Casimir bounds for V₈ as a doubly bridged double cubane

Sites 1, 2, 7, 8 are V⁴⁺ (s = 1/2); sites 3, 4, 5, 6 are V³⁺ (s = 1). H = Σ J Sᵢ·Sⱼ over 14 bonds (model values, cm⁻¹):
J = 120 on 1–2, 7–8
J = 40 on 1–3, 1–4, 2–3, 2–4, 5–7, 5–8, 6–7, 6–8
J = 30 on 3–6, 4–5
J = −10 on 3–4, 5–6
Bound E₀, the lowest of its 1296 energies, by splitting H into solvable pieces.

Bounds are rounded outwards (lower ones down, upper ones up). Gaps, the slack and its shares come from the printed numbers.

If H is a sum of pieces, E₀ is at least the sum of their lowest eigenvalues. S(A) sums the spins on the sites A, so S(A)² = Σ s(s+1) + 2Σ Sᵢ·Sⱼ. Two such spins of sizes a and b, coupled to c (written a ⊗ b → c), have S(A)·S(B) = [c(c+1) − a(a+1) − b(b+1)]/2. Images are under the 16 symmetries generated by (7 8), (3 4)(5 6), (1 2) and (1 7)(2 8)(3 5)(4 6).

Minimizing each bond, E₀ ≥ −2×120×(1/2)×(1/2 + 1) − 8×40×(1/2)×(1 + 1) − 2×10×1×1 − 2×30×1×(1 + 1) = −640. That would need S₁·S(2,3,4) = −0.75 − 2×1 = −2.75, below its minimum −1.75.

A star is a site with some of its neighbours. A linear program shares the couplings among stars:
  25 S₁·S(2,3,4) ≥ −25×(1/2)×(5/2 + 1) = −43.75; likewise S₂·S(1,3,4), S₇·S(5,6,8) and S₈·S(5,6,7)
  15 S₃·S(1,2,6) ≥ −15×1×(2 + 1) = −45; likewise S₄·S(1,2,5), S₅·S(4,7,8) and S₆·S(3,7,8)
  70 S₁·S₂ ≥ −70×(1/2)×(1/2 + 1) = −52.5; likewise S₇·S₈
  −10 S₃·S₄ ≥ −10×1×1 = −10; likewise S₅·S₆
Pairs in several pieces get their full J: 70 + 2×25 = 120 on 1–2; 25 + 15 = 40 on 1–3; 2×15 = 30 on 3–6 (and pairs equivalent by symmetry). So E₀ ≥ −4×43.75 − 4×45 − 2×52.5 − 2×10 = −480. Triangles and tetrahedra such as S(1,2,3,4)² gain nothing. Bicliques such as S(1,2)·S(3,4) gain nothing.

S(A)², S(B)² and S(A)·S(B) commute, so mixed pieces are solvable too, bonded or not:
  40 S(1,2)·S(3,4) + 60 S(1,2)² − 5 S(3,4)² is least at 1 ⊗ 2 → 1: 40×(−3) + 60×2 − 5×6 = −30 [2 images]
  30 S₃·S₆ ≥ −30×1×(1 + 1) = −60; likewise S₄·S₅
Subtract the squares' s(s+1) terms, 240×0.75 − 20×2 = 140. So E₀ ≥ −2×30 − 2×60 − 140 = −320.

Any state's mean energy bounds E₀ from above. A collinear state with 3, 4, 7, 8 down frustrates 1–2, 7–8 and gives −2×30 − 8×20 − 2×10 + 2×30 = −180. In a coupled state Sᵢ acts as gᵢS(A) (projection theorem), with g = 1 at first. Joining A to B adds the energy K times the product S(A)·S(B), where K = Σ J gᵢgⱼ over the bonds between them:
  S₁ with S₂, 1/2 ⊗ 1/2 → 0: product (0 − 0.75 − 0.75)/2 = −0.75, K = 120, energy −90.
  S₇ with S₈, 1/2 ⊗ 1/2 → 0: product (0 − 0.75 − 0.75)/2 = −0.75, K = 120, energy −90.
  S₄ with S₅, 1 ⊗ 1 → 0: product (0 − 2 − 2)/2 = −2, K = 30, energy −60.
  S₃ with S₆, 1 ⊗ 1 → 0: product (0 − 2 − 2)/2 = −2, K = 30, energy −60.
So E₀ ≤ −2×90 − 2×60 = −300, with S = 0.

method | certified E₀ | relative gap to −306.99
14 bonds | ≥ −640.00 | 108%
+ 60 stars | ≥ −480.00 | 56%
+ 10 triangles and tetrahedra | ≥ −480.00 | 56%
+ 7 bicliques | ≥ −480.00 | 56%
4 pieces as above | ≥ −320.00 | 4.2%
SDP, ⟨O†O⟩ ≥ 0 for O linear in the spins (7 moments, <0.1 s) | ≥ −446.67 | 45%
SDP, O quadratic (53 moments, <0.1 s) | ≥ −307.50 | 0.17%
collinear | ≤ −180.00 | 41%
coupled | ≤ −300.00 | 2.3%
diagonalization (blocks ≤ 76, <0.1 s) | −307.00 to −306.99 | 0

Uncertified ⟨Sᵢ·Sⱼ⟩, averaged over images, in the ground state (coupled state in brackets): −0.750 (−0.750) on 1–2, 0.000 (0.000) on 1–3, 0.605 (0.000) on 3–4, −1.915 (−2.000) on 3–6. The last split's slack, −306.99 + 320 = 13.01, divides among its pieces by how far their means in that state (from unrounded correlations) exceed their minima:
piece | mean | minimum | share with images
40 S(1,2)·S(3,4) + 60 S(1,2)² − 5 S(3,4)² | −26.05 | −30 | 61%
30 S₃·S₆ | −57.45 | −60 | 39%

Diagonalization finds S = 0 for the ground state. It puts other total spins, led by 1, above −285.21, so at least 21.78 cm⁻¹ higher.